Is there a gap in a four-state chain with the moves 01 ↔ 20, 02 ↔ 31 and 11 ↔ 33?

Each site of an infinite chain has the states |0⟩, |1⟩, |2⟩, |3⟩, and H = Σhᵢ, where hᵢ acts on 2 consecutive sites as P₁ + P₂ + P₃ + 2P₄, with orthogonal projectors on
P₁: |01⟩ − |20⟩
P₂: 2|02⟩ − |31⟩
P₃: 2|11⟩ − |33⟩
P₄: the span of |12⟩, |21⟩, |30⟩
Bound Δ, the infimum of the positive spectrum over all finite defects and domain walls between zero-energy states.

All bounds are rounded outwards (lower ones down, upper ones up). The percentage width comes from the printed bounds.

Up to period 3, the repeating patterns on which no term acts are 0, 2, 23 and 223.

Upper bounds. H maps a finite defect in such patterns only to other shapes and positions of it, and any positive level among these is at least Δ. A search of hundreds of defects for low levels gave these examples:
- …222 11 222… and …222 33 222… form a closed class, which stays in place. On it 5H = [[24,−2], [−2,1]]. Here the lowest level is (25 − √545)/10 ≤ 0.1655.
- …2323 13 222…, …3232 023 222… and …2323 0123 222… form a closed class, which stays in place. On it 10H = [[2,−4,0], [−4,13,−5], [0,−5,45]]. Here the lowest level is at most 0.06433, a root of 5x³ − 30x² + 33x − 2.
- …000 123 222…, …000 2023 222…, …000 2313 222…, …000 31023 222… and …000 31313 222… form a closed class, which stays in place. On it 10H = [[25,−5,0,0,0], [−5,21,−4,−4,0], [0,−4,10,0,−4], [0,−4,0,10,−4], [0,0,−4,−4,4]]. Here the lowest level is at most 0.01271, a root of 25x³ − 100x² + 80x − 1.

On 3 sites, h₁+h₂ splits the strings on which it acts into connected classes. Those with the lowest nonzero levels are:
001 020 310: [[5,−5,0], [−5,13,−4], [0,−4,2]]/10, characteristic polynomial x(5x² − 10x + 3), eigenvalues 0, (5 − √10)/5, (5 + √10)/5
011 033 201 220: [[13,−4,−5,0], [−4,2,0,0], [−5,0,10,−5], [0,0,−5,5]]/10, characteristic polynomial x(x − 1)(20x² − 40x + 7), eigenvalues 0, (10 − √65)/10, 1, (10 + √65)/10
012 202 231: [[25,−5,0], [−5,13,−4], [0,−4,2]]/10, characteristic polynomial 5x³ − 20x² + 18x − 1, eigenvalues 0.0594, 1.25, 2.69
021 113 311 333: [[14,0,−2,0], [0,4,0,−2], [−2,0,5,−2], [0,−2,−2,2]]/5, characteristic polynomial 125x⁴ − 625x³ + 900x² − 400x + 8, eigenvalues 0.0210, 0.854, 1.24, 2.89
101 120 (and 1 more with this spectrum): [[1,−1], [−1,5]]/2, characteristic polynomial x² − 3x + 1, eigenvalues (3 − √5)/2, (3 + √5)/2
111 133 302 331: [[8,−2,0,−2], [−2,1,0,0], [0,0,14,−2], [−2,0,−2,2]]/5, characteristic polynomial 125x⁴ − 625x³ + 840x² − 220x + 8, eigenvalues 0.0433, 0.286, 1.80, 2.87
112 332 (and 1 more with this spectrum): [[14,−2], [−2,1]]/5, characteristic polynomial 5x² − 15x + 2, eigenvalues (15 − √185)/10, (15 + √185)/10

Lower bounds. Let εₘ be the least nonzero level of m consecutive terms with open ends. Terms more than 1 apart commute, so their products are ≥ 0, and ‖h‖ ≤ 2. Squaring the block and adding its translates, as Knabe did, then gives Δ ≥ (mεₘ − 2)/(m − 1), which no length below makes positive. More flexibly, a semidefinite program makes Σᵢⱼhᵢhⱼ/(m − |i − j|) − γΣhᵢ/m + Y⊗1 − 1⊗Y ≥ 0 on the block, where Y acts on the excited states of m − 1 terms, within each class of strings that they connect. Over all translates Y cancels and only distant products are missing, so H² ≥ γH and Δ ≥ γ.
m | largest matrix | εₘ ≥ | in the class of | unknowns in Y | γ | seconds
2 | 4 | 0.0209 | 021 | 6 | fails (≈ −0.97) | 0.04
3 | 9 | 0.0127 | 0012 | 71 | fails (≈ −0.13) | 0.1
4 | 19 | 0.0127 | 00012 | 506 | 0.00112 | 2
5 | 44 | 0.0127 | 000012 | 3205 | 0.00938 | 16

What mattered at m = 4. Each version of that inequality is limited by a worst block state (uncertified), whose products at distance 0, 1, … add up to about the best γ, in units of its energy. With Y = 0 it has 1, 23, 59, 17% of its energy on successive terms, whereas Y forces equal shares.
version | % of its energy in the leading parts of h | products by distance | γ
Y = 0 | P₂: 58, P₄: 29, P₃: 12, P₁: 1 | 1.293, −1.672, 0.020, 0.0003 | none
no products beyond distance 1 | P₃: 63, P₄: 37 | 1.365, −1.723 | none
full | P₁: 58, P₂: 23, P₄: 19 | 1.1937, −1.3761, 0.1831, 0.0005 | 0.00112

So 0.00938 ≤ Δ ≤ 0.01271, a width of 26% of the upper bound.